TM gap above band 1 of a hexagonal photonic crystal of round rods, with plane group p6mm

Light in the plane of an infinite crystal obeys −∇²E = (2πν)² εE, for the field perpendicular to the plane, where ν is 1 over the vacuum wavelength. The cell is spanned by two unit vectors 120° apart. With centres in fractional coordinates, ε = 16 in a disc of radius 0.31 centred at (0, 0); and ε = 1 elsewhere. Bound max ν₁(k) and min ν₂(k) over the Brillouin zone.

Bounds, including that on |k|, are rounded outwards (lower ones down, upper ones up). So are the percentages that bound gap/midgap, which come from the printed bounds on ν.

Wave vectors are listed in the reciprocal basis, so exp(2πi G·r) is periodic for integers G = (h, j), and |G|² = (4/3)[h² + hj + j²]. The discs fill f = π×0.31²/(√3/2) ≈ 0.3486 of the cell. So ε has mean 6.229 and Fourier coefficients 15 × f F S, where F = 2J₁(x)/x at x = 2π|G| × radius, and S is the mean of exp(−2πi G·r) over the centres. These are the first few, with each entry calculated from unrounded values:

G | G² | x | F | S | coefficient
(1, 0) | 4/3 | 2.25 | 0.488 | 1 | 2.551
(1, 1) | 4 | 3.90 | −0.013 | 1 | −0.068
(2, 0) | 16/3 | 4.50 | −0.103 | 1 | −0.536
(2, 1) | 28/3 | 5.95 | −0.096 | 1 | −0.503
(3, 0) | 12 | 6.75 | −0.024 | 1 | −0.126
(2, 2) | 16 | 7.79 | 0.051 | 1 | 0.268
(3, 1) | 52/3 | 8.11 | 0.061 | 1 | 0.321

Write [g] for a function's matrix in the kept plane waves. Ritz's method, with [ε], gives upper bounds. By Cauchy–Schwarz, multiplication by a positive g is at least the operator that is [1/g]⁻¹ on those waves and 0 on the rest. Apply that to g = c − ε, with a constant c > 16. The omitted waves then decouple and see ε = c. So replacing [ε] by c − [1/g]⁻¹ gives lower bounds, so long as each omitted wave has |k + G|² ≥ cν².

For example, at k = (1/2, 0) keep the two waves with |k + G|² = 1/3, the next having 1. The better standing wave puts 0.3486 + 0.1700 of its square in the discs, so ν₁² ≤ (1/3)/(0.5186×16 + 0.4814×1), or ν₁ ≤ 0.195. For ν = 0.173, c ≈ 33.41, and the replacement's larger eigenvalue is c − 1/(0.5186×0.057438 + 0.4814×0.030855) ≈ 11.01, at most |k|²/ν² ≈ 11.14. So ν₁ ≥ 0.173 there.

Symmetry and time reversal leave 1/12 of the zone, a triangle with corners Γ = (0, 0), M = (1/2, 0) and K = (1/3, 1/3). There |k| ≤ 0.667, so c = (least omitted |G| − 0.667)²/0.38², rounded down, serves up to ν = 0.38. Where a coarse search puts the edges:

waves | next G² | c | ν₁ at K | ν₂ at M | time
13 | 16/3 | 18.6 | [0.181, 0.193] | [0.226, 0.273] | 5 ms
43 | 52/3 | 84.6 | [0.19121, 0.19190] | [0.2647, 0.2672] | 6 ms
121 | 48 | 271 | [0.19174, 0.19186] | [0.26646, 0.26686] | 26 ms
349 | 388/3 | 793 | [0.191826, 0.191850] | [0.266735, 0.266813] | 0.2 s

With 349 waves, the symmetry points and corners have:

k | vacuum ν² | ν₁ | ν₂
Γ | 0, 4/3 (×6) | [0.000, 0.001] | [0.349, 0.350]
M | 1/3 (×2) | [0.180, 0.181] | [0.266, 0.267]
K | 4/9 (×3) | [0.191, 0.192] | [0.294, 0.295]

The quadratic form is convex in k. So on a triangle, the top Ritz value in the centre's lowest state is greatest at a corner, and bounds ν₁ from above. Five triangles give ν₁ ≤ 0.2074:

corners | its ν there
Γ, (1/4, 0), (1/6, 1/6) | 0.0150, 0.1129, 0.1301
(1/6, 1/6), (1/3, 1/12), (1/4, 1/4) | 0.1307, 0.1610, 0.1785
(1/4, 0), M, (1/6, 1/6) | 0.1157, 0.2058, 0.1291
(1/4, 1/4), (1/3, 1/12), K | 0.1762, 0.1675, 0.2074
(1/3, 1/12), M, K | 0.1716, 0.1851, 0.2046

For ν₂, take the lower-bound form, replace it by its tangent in k at the centre, and add a large penalty, of rank one, on its own lowest state there. The least eigenvalue is then at most ν₂², and concave in k, so it's least at a corner. Five triangles give ν₂ ≥ 0.2493:

corners | its ν there
Γ, (1/4, 0), (1/6, 1/6) | 0.3449, 0.3107, 0.3036
(1/6, 1/6), M, K | 0.2921, 0.2493, 0.2744
(1/4, 0), (1/3, 1/12), (1/6, 1/6) | 0.3112, 0.2814, 0.3063
(1/4, 0), (3/8, 0), (1/3, 1/12) | 0.3104, 0.2826, 0.2829
(3/8, 0), M, (1/3, 1/12) | 0.2820, 0.2573, 0.2826

Now bisect the worst cell repeatedly, each half keeping its parent's bound if that is better.

triangles | max ν₁ ≤ | min ν₂ ≥ | gap/midgap ≥ | time
1 + 1 | 0.2340 | 0.2371 | 1.3% | 0.1 s
5 + 5 | 0.2074 | 0.2493 | 18.3% | 0.6 s
20 + 20 | 0.1921 | 0.2666 | 32.4% | 2.7 s
80 + 80 | 0.1919 | 0.2667 | 32.6% | 10 s

So 0.1919 < ν < 0.2667 has no TM mode. Conversely ν₁ ≥ 0.191826 at K and ν₂ ≤ 0.266813 at M, which encloses both edges and limits the ratio to 32.7%. Before rounding, the cutoff's uncertainty in those two levels makes up nearly all of the enclosures' combined width. Those two Ritz states hold 98% and 89% of their electric energy where ε = 16.

TE modes fill this gap: band 1 runs from 0 at Γ to above 0.296 at K.

With 151 waves and other sizes:

radius | max ν₁ | min ν₂
0.265 | [0.206, 0.207] | [0.312, 0.313]
0.295 | [0.195, 0.197] | [0.280, 0.281]
0.325 | [0.188, 0.189] | [0.253, 0.254]
0.355 | [0.181, 0.182] | [0.230, 0.231]

Raising ε anywhere lowers every frequency, so 0.207 < ν < 0.23 stays free of TM modes even if each radius errs independently by up to 0.045.